Hydrogen in a hard sphere with a field gradient

In atomic units and without spin, H = ½p² − 1/r − 0.2(2z² − x² − y²) in the continuum ball r < 3, with ψ = 0 at its wall. Enclose E, the lowest level with L_z = 1 and odd parity in z. Levels are counted within that sector.

Bounds are rounded outwards (lower ones and floors down, upper ones up). Gaps come from the printed numbers.

Split off U = −0.2(2z² − x² − y²), which is at least −3.6 in the ball. The rest separates, and local energies bound its first levels:
level | orbital | at least | with U = −3.6
1 | 3d | 1.292 | −2.308
2 | 5g | 3.237 | −0.363
3 | 4d | 3.909 | 0.309
4 | 7i | 5.689 | 2.089
5 | 6g | 7.028 | 3.428

Try f = r²(3 − r)Y(2, 1), where Y(ℓ, m) are normalized spherical harmonics with Condon–Shortley signs.
  (2z² − x² − y²)Y(2, 1) = r²[(2/7)Y(2, 1) + (2√6/7)Y(4, 1)], and ⟨r²⟩ = 252/55.
With ⟨½p²⟩ = 2 and ⟨1/r⟩ = 1/2, E ≤ 2 − 0.5 − 72/275 ≤ 1.239, and the variance is 2.051. Temple's bound E ≥ ⟨H⟩ − variance/(ρ − ⟨H⟩) needs a floor ρ under level 2 but above ⟨H⟩, and −0.363 is too low.

To raise it, replace U by sU − 3.6(1 − s), so that every level rises with s. A floor ρ for one level then stays valid at larger s. There, each negative root of (H − ρ)v = μ(H − ρ)²v in a basis gives a floor ρ + 1/μ for one of the levels below (Lehmann). With 56 polynomials, and each s chosen beforehand from their Ritz values:
s | floor used | new floors, from level 1 | seconds, given the matrices
0.4 | 3.428 for level 5 | −0.983, 0.881, 1.687, 3.319 | 0.005
0.85 | 3.319 for level 4 | 0.428, 2.232, 3.246 | 0.003
1 | 3.246 for level 3 | 0.878, 2.678 | 0.004
With ρ = 2.678 as the floor for level 2, the single function f gives E ≥ 1.2382 − 2.051/1.440 ≥ −0.2.

Lehmann's lower bound is Temple's for the best mixture. Here it and Ritz's upper bound use polynomials in r, x, y and z that vanish at the wall, and Δ ≈ 1.80 is the distance to level 2.
degree | functions | Lehmann from 2.678 | Ritz | gap/Δ | seconds, given the matrices
3 | 1 | −0.2 | 1.3 | 0.83 | 0.005
4 | 2 | 0.85 | 1.08 | 0.13 | 0.005
5 | 4 | 0.865 | 0.933 | 0.038 | 0.005
6 | 6 | 0.877 | 0.891 | 0.0078 | 0.005
7 | 9 | 0.8781 | 0.8821 | 0.0022 | 0.006
9 | 16 | 0.87830 | 0.87842 | 6.7e-5 | 0.007
11 | 25 | 0.8783176 | 0.8783233 | 3.2e-6 | 0.005
13 | 36 | 0.878322060 | 0.878322158 | 5.4e-8 | 0.006
The first floor, −0.363, is below E itself.

The best function has ⟨2z² − x² − y²⟩ ≈ 3.19 (f has 1.31), and its largest weights are 0.8981 on Y(2, 1), 0.0988 on Y(4, 1), 0.0030 on Y(6, 1), 4.0e-5 on Y(8, 1) and 2.7e-7 on Y(10, 1) (uncertified).

Scaling the applied field:
factor | steps in s | level 2's floor before | after | lower | upper
0.1 | 1 | 2.877 | 3.193 | 1.26944 | 1.26945
0.3 | 1 | 2.157 | 3.095 | 1.21181 | 1.21182
0.7 | 2 | 0.717 | 2.865 | 1.04823 | 1.04824
1 | 3 | −0.363 | 2.678 | 0.87832 | 0.87833
1.3 | 5 | −1.443 | 2.487 | 0.66449 | 0.66450